Ground-state bootstrap of a Fermi–Pasta–Ulam–Tsingou chain with fixed ends

On the whole of ℝ², with ħ = 1, H = 0.5p_x² + p_y² + V and
  V = 0.25[x⁴ + (y − x)⁴ + y⁴].
Bound the ground energy E₀ on both sides.

Bounds, including derived ones, are rounded outwards (lower ones down, upper ones up). Widths, growth factors and percentages come from the printed numbers, and keep two significant digits.

Expanded, V = 0.5x⁴ − x³y + 1.5x²y² − xy³ + 0.5y⁴. The ground state is invariant under (x, y) → (−x, −y). The partial derivatives of V are
  V_x = 2x³ − 3x²y + 3xy² − y³
  V_y = −x³ + 3x²y − 3xy² + 2y³
Stationarity, ⟨[H, O]⟩ = 0, gives
  O = xp_x: ⟨p_x²⟩ = 2⟨x⁴⟩ − 3⟨x³y⟩ + 3⟨x²y²⟩ − ⟨xy³⟩
  O = yp_y: ⟨p_y²⟩ = −0.5⟨x³y⟩ + 1.5⟨x²y²⟩ − 1.5⟨xy³⟩ + ⟨y⁴⟩
  O = 2xp_y − yp_x: −2⟨x⁴⟩ + 4⟨x³y⟩ − 3⟨x²y²⟩ + ⟨xy³⟩ + ⟨y⁴⟩ = 0
So E₀ = ⟨ε⟩, with ε = 1.5x⁴ − 3x³y + 4.5x²y² − 3xy³ + 1.5y⁴.

Every state has ⟨O†O⟩ ≥ 0, and the ground state also has ⟨O†[H, O]⟩ ≥ 0, as O cannot lower its energy. For O = ∂_x + W, with a polynomial W, these are ⟨P⟩ ≥ 0 and ⟨N⟩ ≥ 0, where
  P = xV_x + W² − W_x, N = ½V_xx − 2WV_x + 0.5W_x² + W_y², and likewise in the other variables, with their own ⟨p²⟩ from above as the first term of P.

From below:
  O = ∂_x + 1.3x − 0.3y: P₁ = 2x⁴ − 3x³y + 3x²y² − xy³ + 1.69x² − 0.78xy + 0.09y² − 1.3
  O = ∂_y − 0.3x + 0.9y: P₂ = −0.5x³y + 1.5x²y² − 1.5xy³ + y⁴ + 0.09x² − 0.54xy + 0.81y² − 0.9
  ε − 0.5P₁ − P₂ = 0.5x⁴ − x³y + 1.5x²y² − xy³ + 0.5y⁴ − 0.935x² + 0.93xy − 0.855y² + 1.55
This equals 1.1 + vᵀGv, where the positive pivots of G's Gaussian elimination show that it is a sum of squares:
  v = (y², xy, x², 1), G = [0.5, −0.5, 0.46, −0.4275; −0.5, 0.58, −0.5, 0.465; 0.46, −0.5, 0.5, −0.4675; −0.4275, 0.465, −0.4675, 0.45], pivots ≈ 0.50, 0.080, 0.057, 0.013
Hence E₀ ≥ 1.1.

Give weight 1 to x and y and weight 2 to each momentum. Both conditions, for all O up to a total weight, and stationarity, for products of two such O, form a semidefinite program in the moments. Its least and greatest ⟨H⟩ bound E₀, and its duals are checked exactly. The width between the bounds is relative to the zero-point energy, E₀ − min V ≈ 1.46.

constraints | free moments | lower | upper | width | seconds
⟨V⟩ with position moments only | 8 | 0 | none | — | 0.01
weight 2, without ⟨O†[H, O]⟩ ≥ 0 | 7 | 1.16 | none | — | 0.01
weight 2 (8 operators) | 7 | 1.16 | 1.92 | 0.52 | 0.02
weight 3 (16 operators) | 15 | 1.4574 | 1.487 | 0.020 | 0.06
weight 4 (30 operators) | 24 | 1.4600673 | 1.46035 | 1.9×10⁻⁴ | 0.2
weight 5 (50 operators) | 39 | 1.46007523 | 1.46007568 | 3.1×10⁻⁷ | 0.5

Trial states give E₀ ≤ 1.59 (Hartree product) and E₀ ≤ 1.46007526 (44 oscillator states a variable). The bootstrap's upper bound passes the first at weight 3.

With constraints left out at weight 4, each bound's distance from the opposite end of the best interval, [1.46007523, 1.46007526], grows by the factor in brackets:

restriction | lower | upper
no O above weight 2 mixes variables | 1.448 (×1500) | 1.484 (×87)
⟨O†[H, O]⟩ ≥ 0 only to weight 3, stationarity kept | 1.4574 (×340) | 1.487 (×98)
⟨O†O⟩ only to weight 3 | 1.4590 (×140) | 1.4677 (×28)
no O of weight 4 acts on x | 1.45946 (×77) | 1.474 (×51)
no O of weight 4 acts on y | 1.4584 (×210) | 1.479 (×69)

The same constraints bound other means. The further columns are uncertified.

mean of | certified at weight 4 | a loose optimum at weight 2, without ⟨O†[H, O]⟩ ≥ 0 | Hartree product state
x² | [0.36815, 0.36844] | 0.4251 | 0.30
y² | [0.47653, 0.47686] | 0.59 | 0.40
xy | [0.12985, 0.13005] | 0.13 | 0 within 10⁻⁴
x⁴ | [0.37859, 0.37889] | 0.3193 | 0.25
p_x² | [0.76317, 0.76335] | 0.63 | 0.85

The loose optimum has ⟨x⁴⟩/⟨x²⟩² = 1.77, while the true ratio is in [2.788, 2.796]. O = x + 0.35y − 0.04x³ − 0.01x²y − 0.03xy² has zero mean, ⟨O[H, O]⟩ ≤ 0.5585 and ⟨O²⟩ ≥ 0.466, so E₁ − E₀ ≤ 1.199 (diagonalization gives 1.197). A Gaussian with variances 0.29 and 0.39 gives E₀ ≤ 1.597, above the best upper bound by 9.4% of the zero-point energy.